Density-matrix bounds for the nitromethyl radical (CH₂NO₂) as the C–N bond stretches, (7e, 6o)

The model geometry is planar C2v, with these bond lengths in Å: C–N 1.42; each N–O 1.22; each C–H 1.08. Angles: O1–N–C 117°, H1–C–N 117°. From there C–N is set to r = 1.2, 1.42, 1.7, 2.1, 2.4, 2.8 and 3.5 Å, the pieces moving rigidly. At each point H is the Coulomb Hamiltonian of 7 electrons in the 6 natural orbitals of a ²B₁ CASSCF/cc-pVDZ solution, with 12 inner orbitals (7 a₁, 5 b₂) kept full. This finite model is defined by its integrals in double precision, and its lower bounds say nothing about the continuum.

Orbitals at 1.42 Å (C2v labels; main atomic weights):
1 (b₁): π(N–O); N 2p 58%, O 2p 39%
2 (a₁): σ(C–N); N 2p 40%, C 2p 33%
3 (a₂): nonbonding π; O 2p 99%
4 (b₁): C 2pπ
5 (b₁): π*(C–N, N–O); O 2p 48%, N 2p 42%
6 (a₁): σ*(C–N); C 2p 37%, N 2p 23%, C 2s 19%

E(r) is H's lowest doublet eigenvalue, in millihartree (mEh) from −243.038 hartree. The correlation energy will mean its depth below Φ, the high-spin determinant of these orbitals with most weight in that state. How do the lower bounds hold up along this path, and what do they prove about its shape?

Energy bounds are rounded outwards (lower ones down, upper ones up). The gaps and percentages that follow come from the printed numbers.

⟨H⟩ is linear in the one- and two-electron density matrices (the moments), so its minimum under conditions that every state obeys is a lower bound, here certified in interval arithmetic. The minimizing moments are called the optimum. With annihilators a, occupations n = a†a and their total N, ⟨B†B⟩ ≥ 0 for any linear combination B of monomials aa (D), a†a† (Q) or a†a (G). For aaa (T1) or a†aa (T2), the three-electron terms cancel in ⟨B†B + BB†⟩ ≥ 0. With S_z = S = 1/2, the sum rules are ⟨X(N↑ − 4)⟩ = ⟨X(N↓ − 3)⟩ = ⟨XS₊⟩ = 0 for X = 1 or a†a.

Full CI gives the trial state Ψ (²B₁), which is numerically exact, so the gaps below are the lower bounds' own slack.
r | natural occupations | weight of Φ | correlation energy | E ≤
1.2 Å | 1.99 1.98 1.91 1.02 0.09 0.01 | 0.94 | 69.1 | −21.988
1.42 Å | 1.98 1.98 1.89 1.01 0.11 0.02 | 0.92 | 79.2 | −78.696
1.7 Å | 1.98 1.95 1.89 1.00 0.12 0.05 | 0.91 | 88.8 | −54.317
2.1 Å | 1.98 1.90 1.84 1.00 0.16 0.12 | 0.86 | 108 | 4.692
2.4 Å | 1.98 1.91 1.63 1.00 0.37 0.11 | 0.73 | 134 | 31.273
2.8 Å | 1.98 1.92 1.34 1.00 0.66 0.10 | 0.55 | 180 | 43.913
3.5 Å | 1.98 1.92 1.11 1.00 0.89 0.10 | 0.41 | 244 | 48.120
At 2.8 Å and 3.5 Å, Φ is a poor reference. It may lie well above the Hartree–Fock determinant, which would make the relative gaps there look smaller.

Lower bounds, with each gap as a share of the correlation energy:
r | DQ | DQG | DQG+T1 | DQG+T1+T2
1.2 Å | −99.2 (112%) | −24.42 (3.5%) | −22.436 (0.65%) | −22.020 (0.046%)
1.42 Å | −183.6 (132%) | −81.89 (4.0%) | −79.474 (0.98%) | −78.748 (0.066%)
1.7 Å | −221.0 (188%) | −58.24 (4.4%) | −55.598 (1.4%) | −54.402 (0.096%)
2.1 Å | −307 (289%) | −0.17 (4.5%) | 2.841 (1.7%) | 4.594 (0.091%)
2.4 Å | −383 (309%) | 26.68 (3.4%) | 29.584 (1.3%) | 31.219 (0.040%)
2.8 Å | −452 (276%) | 39.78 (2.3%) | 42.543 (0.76%) | 43.895 (0.010%)
3.5 Å | −529 (237%) | 44.59 (1.4%) | 47.202 (0.38%) | 48.117 (0.0012%)
mean seconds | 0.04 | 0.09 | 0.2 | 0.8

Next is the DQG optimum, uncertified. An eigenvalue is the least value of a condition's mean square over B with coefficients of norm 1 (– if above −10⁻⁵).
r | DQG gap | largest difference from Ψ's occupations | T1 eigenvalue | T2 eigenvalue | gap closed by T1
1.2 Å | 2.432 | 0.0059 | −0.0028 | −0.0035 | 82%
1.42 Å | 3.194 | 0.0059 | −0.0034 | −0.0050 | 76%
1.7 Å | 3.923 | 0.0061 | −0.0046 | −0.0076 | 67%
2.1 Å | 4.862 | 0.014 | −0.0096 | −0.017 | 62%
2.4 Å | 4.593 | 0.022 | −0.022 | −0.037 | 63%
2.8 Å | 4.133 | 0.027 | −0.029 | −0.042 | 67%
3.5 Å | 3.53 | 0.033 | −0.028 | −0.040 | 74%

At 1.42 Å, Ψ has the leading weights |222100⟩ 0.925, |220120⟩ 0.039, |220210⟩ 0.014 (digits are occupations of that point's natural orbitals, in order). The DQG optimum violates T1, for example on orbitals 1 [π(N–O)], 3 [nonbonding π] and 5 [π*(C–N, N–O)]. Take B₁ = a₃↓a₃↑a₁↓ and B₂ = a₅↓a₅↑a₁↓ (braces are anticommutators).
rounded mean of | Ψ | DQG
{B₁†, B₁} = n₁↓n₃↑n₃↓ + (1−n₁↓)(1−n₃↑)(1−n₃↓) = 1 − n₁↓ − n₃↑ − n₃↓ + n₁↓n₃↑ + n₁↓n₃↓ + n₃↑n₃↓ | 0.9362 | 0.9329
{B₂†, B₂} = n₁↓n₅↑n₅↓ + (1−n₁↓)(1−n₅↑)(1−n₅↓) | 0.0403 | 0.0370
{B₁†, B₂} = [n₁↓ + (1−n₁↓)]a†₃↑a†₃↓a₅↓a₅↑ = a†₃↑a†₃↓a₅↓a₅↑ | −0.1925 | −0.1921
In the last column the cross term's size exceeds the Cauchy–Schwarz limit √(0.9329×0.0370) = 0.1858. For B = B₁ + 5B₂, ⟨B†B + BB†⟩ = 0.9329 + 25×0.0370 − 10×0.1921 = −0.0631, against 0.0187 in Ψ. Alone, this 2×2 block gives E ≥ −81.65, closing 7.5% of the gap.

That optimum also violates T2, for example on orbitals 3 [nonbonding π], 4 [C 2pπ] and 5 [π*(C–N, N–O)]. Take B₁ = a†₃↑a₅↓a₄↓ and B₂ = a†₅↑a₄↓a₃↓.
rounded mean of | Ψ | DQG
{B₁†, B₁} = (1−n₃↑)n₄↓n₅↓ + n₃↑(1−n₄↓)(1−n₅↓) = n₃↑ − n₃↑n₄↓ − n₃↑n₅↓ + n₄↓n₅↓ | 0.9354 | 0.9334
{B₂†, B₂} = n₃↓n₄↓(1−n₅↑) + (1−n₃↓)(1−n₄↓)n₅↑ | 0.0409 | 0.0378
{B₁†, B₂} = [n₄↓ + (1−n₄↓)]a†₅↑a†₅↓a₃↓a₃↑ = a†₅↑a†₅↓a₃↓a₃↑ | −0.1925 | −0.1921
In the last column the cross term's size exceeds the Cauchy–Schwarz limit √(0.9334×0.0378) = 0.1878. For B = B₁ + 5B₂, ⟨B†B + BB†⟩ = 0.9334 + 25×0.0378 − 10×0.1921 = −0.0426, against 0.0329 in Ψ. Alone, this 2×2 block gives E ≥ −81.85, closing 1.3% of the gap.

At 2.1 Å, where the DQG gap is largest in mEh, Ψ has the leading weights |222100⟩ 0.856, |220120⟩ 0.061, |202102⟩ 0.044. The DQG optimum violates T1, for example on orbitals 2 [nonbonding π] and 4 [C 2pπ]. For B = a₄↓a₄↑a₂↓, {B†, B} = n₂↓n₄↑n₄↓ + (1−n₂↓)(1−n₄↑)(1−n₄↓) = 1 − n₂↓ − n₄↑ − n₄↓ + n₂↓n₄↑ + n₂↓n₄↓ + n₄↑n₄↓ has the rounded mean 0.000 in Ψ, but −0.009 in that optimum. Alone, this inequality gives E ≥ 0.10, closing 5.6% of the gap.

That optimum also violates T2, for example on orbitals 4 [C 2pπ] and 6 [π*(N–O)]. For B = a†₆↑a₄↓a₄↑, {B†, B} = n₄↑n₄↓(1−n₆↑) + (1−n₄↑)(1−n₄↓)n₆↑ = n₆↑ + n₄↑n₄↓ − n₄↑n₆↑ − n₄↓n₆↑ has the mean 0.001 in Ψ, but −0.008 in that optimum. Alone, this inequality gives E ≥ 0.01, closing 3.7% of the gap.

At 3.5 Å, Ψ has the leading weights |222100⟩ 0.411, |220120⟩ 0.309, |221110⟩ 0.230. The DQG optimum violates T1, for example on orbitals 2 [nonbonding π] and 4 [C 2pπ]. For B = a₄↓a₄↑a₂↓, {B†, B} = n₂↓n₄↑n₄↓ + (1−n₂↓)(1−n₄↑)(1−n₄↓) = 1 − n₂↓ − n₄↑ − n₄↓ + n₂↓n₄↑ + n₂↓n₄↓ + n₄↑n₄↓ has the rounded mean 0.000 in Ψ, but −0.015 in that optimum. Alone, this inequality, the better of two tried, gives E ≥ 44.80, closing 5.9% of the gap.

One point's lower bound and another's upper bound enclose E(3.5 Å) − E(1.42 Å), which the trial energies put at 126.816.
conditions | at least | at most | width over that
DQG | 44.59 − (−78.696) = 123.286 | 48.120 − (−81.89) = 130.01 | 5.3%
DQG+T1 | 47.202 − (−78.696) = 125.898 | 48.120 − (−79.474) = 127.594 | 1.3%
DQG+T1+T2 | 48.117 − (−78.696) = 126.813 | 48.120 − (−78.748) = 126.868 | 0.043%
DQG proves that 1.42 Å is the lowest of these points in this orbital space, whereas DQ cannot rule out 1.2 Å, 1.7 Å, 2.1 Å, 2.4 Å, 2.8 Å or 3.5 Å.